Density-matrix conditions for a C₁₀H₁₀ non-Kekulé diradical with one square in the Pariser–Parr–Pople model

The molecule is C₁₀H₁₀, with the SMILES [CH2]C=CC1=CC(C=C[CH2])=C1. Its 10 carbons, numbered in that order, have one π orbital each, and the 10 bonds are 1–2–…–9, 4–10 and 6–10. The Hamiltonian is H = −t Σ hᵢⱼ + U Σ nᵢ↑nᵢ↓ + Σ Vᵢⱼ(nᵢ − 1)(nⱼ − 1), where hᵢⱼ = Σσ (c†ᵢσ cⱼσ + h.c.) hops along a bond. Here t = 2.4 eV and U = 8 eV. The geometry is idealized as flat, with bonds of 1.4 Å, regular rings, radial bonds from the rings and 120° angles in the chains; 1–2–3–4, 2–3–4–5, 10–6–7–8 and 6–7–8–9 are trans. The last sum has each pair of atoms once. At r Å apart, Vᵢⱼ is the screened form U/(2√(1 + 0.6117r²)) rounded to 0.01 eV, which at the shortest distances gives 2.70 eV at 1.40 Å, 2.17 eV at 1.98 Å and 1.87 eV at 2.42 Å.

We bound E₀, the lowest energy of this finite lattice model with 10 π electrons and any spin, by minimizing ⟨H⟩ under conditions that every two-electron density matrix obeys. The dual solutions are verified in interval arithmetic.

Bounds are rounded outwards (lower ones down, upper ones up). Gaps, gains and their percentages come from the printed numbers.

The Hückel levels are ±5.527, ±3.883, ±3.127, ±1.483 and 0 (twice) eV, so 10 free electrons leave an open shell, with two in the two orbitals at 0 eV. The best determinant found, with Sᶻ = 1, gives E₀ ≤ −16.348 eV and a Lanczos vector of spin 1 over 63,504 determinants gives E₀ ≤ −17.794 eV, a correlation energy of 1.446 eV.

Averaged over spin rotations and the symmetry (1↔9, 2↔8, 3↔7, 4↔6, 5↔10), the one- and two-electron density matrices have 1355 distinct entries, which fix ⟨H⟩ and are tied by ⟨Σnᵢ⟩ = 10 and ⟨c†c(Σnᵢ − 10)⟩ = 0. Condition D asks for ⟨A†A⟩ ≥ 0 for every combination A of products cc, which gives blocks of 55 singlet and 45 triplet pairs. Alone, it lets all 45 electron pairs take the ground state of two electrons with the one-body terms divided by 9, after the products of charges are expanded. That energy is at least −3.1210 eV for a singlet and −3.1204 eV for a triplet, so E₀ ≥ 72.03 + 45×(−3.1210) = −68.4150 eV. This puts 5.65 electrons in one orbital.

Q does the same for c†c†, and G for c†c less a constant, with 100 charge and 100 spin operators. T1 and T2 ask for ⟨A†A + AA†⟩ ≥ 0 with A made of ccc or of c†cc, in which three-electron terms cancel. Here their terms lie on at most two atoms or on one of the 12 connected triples. Symmetry splits the blocks further.

conditions | largest block | seconds | E₀ ≥ | gap/correlation energy
DQ | 30 | 3.0 | −24.241 | 446%
DG | 50 | 8.2 | −18.483 | 48%
DQG | 50 | 9.9 | −18.375 | 40%
DQG + T1 | 57 | 11 | −18.221 | 30%
DQG + T2 terms within a bond | 50 | 10 | −18.375 | 40%
DQG + T2 terms on any two atoms | 140 | 15 | −18.177 | 26%
DQG + T1 + T2 | 176 | 25 | −18.058 | 18%

The optima found violate the missing conditions by these lowest eigenvalues, for A with a unit vector of coefficients over distinct products of spin orbitals.

optimum | Q (singlet, triplet) | G (charge, spin) | T1 (spin ½, 3/2) | T2 (spin ½, 3/2)
D | −3.8, −3.8 | −19, −23 | −3.5, −1.4 | −11, −10
DQ | imposed | −4.0, −2.6 | −0.50, −0.50 | −4.0, −1.1
DG | −0.065, −0.0071 | imposed | −0.040, −0.014 | −0.057, −0.018
DQG | imposed | imposed | −0.013, −0.014 | −0.019, −0.021
DQG + T1 | imposed | imposed | imposed | −0.018, −0.016

A most violated T2 operator at the DQG optimum has 0%, 59% and 41% of its weight on one, two and three atoms. Of the 0.317 eV that T1 and T2 gain together, T1 alone brings 49% and T2 within bonds 0%. Taking one block out of DQG lowers its unrounded bound (in eV) by 4.205 for G's charge block, 0.552 for G's spin block, 0.102 for D's singlets, 0.102 for Q's singlets, 0.002 for D's triplets and 0.002 for Q's triplets. Some of the uncertified optimal moments compare with the symmetry-averaged trial state's as follows.

moment | DQ | DQG | all five | trial state
⟨n₁↑n₁↓⟩ | 0.000 | 0.110 | 0.116 | 0.119
⟨n₂↑n₂↓⟩ | 0.000 | 0.152 | 0.157 | 0.159
⟨n₃↑n₃↓⟩ | 0.000 | 0.131 | 0.142 | 0.146
⟨n₄↑n₄↓⟩ | 0.000 | 0.155 | 0.165 | 0.173
⟨n₅↑n₅↓⟩ | 0.000 | 0.096 | 0.104 | 0.111
⟨h₁₂⟩ | 0.000 | 1.443 | 1.460 | 1.487
⟨h₂₃⟩ | 0.000 | 1.000 | 0.983 | 0.960
⟨h₃₄⟩ | 0.000 | 1.152 | 1.174 | 1.174
⟨h₄₅⟩ | 0.000 | 0.849 | 0.847 | 0.849
⟨h₄,₁₀⟩ | 0.000 | 0.850 | 0.849 | 0.850
⟨S₁·S₂⟩ | 0.000 | −0.418 | −0.406 | −0.413
⟨S₂·S₃⟩ | 0.000 | −0.216 | −0.199 | −0.180
⟨S₃·S₄⟩ | 0.000 | −0.277 | −0.277 | −0.262
⟨S₄·S₅⟩ | 0.000 | −0.175 | −0.173 | −0.165
natural occupation 4 | 1.000 | 1.789 | 1.776 | 1.782
natural occupation 5 | 1.000 | 1.000 | 1.000 | 1.000
natural occupation 6 | 1.000 | 1.000 | 0.998 | 1.000
natural occupation 7 | 1.000 | 0.211 | 0.226 | 0.218

As the electron number N varies, the first three rungs give these lower bounds.

N | best determinant | trial spin | E₀ ≤ | DQ | DG | DQG | last gap/correlation energy
8 | −18.209 | 0 | −19.597 | −22.873 | −20.422 | −20.259 | 48%
9 | −18.216 | 1/2 | −19.941 | −24.679 | −20.786 | −20.620 | 39%
10 | −16.348 | 1 | −17.794 | −24.241 | −18.483 | −18.375 | 40%
11 | −10.216 | 1/2 | −11.941 | −16.679 | −13.231 | −12.620 | 39%
12 | −2.209 | 0 | −3.597 | −6.873 | −5.366 | −4.259 | 48%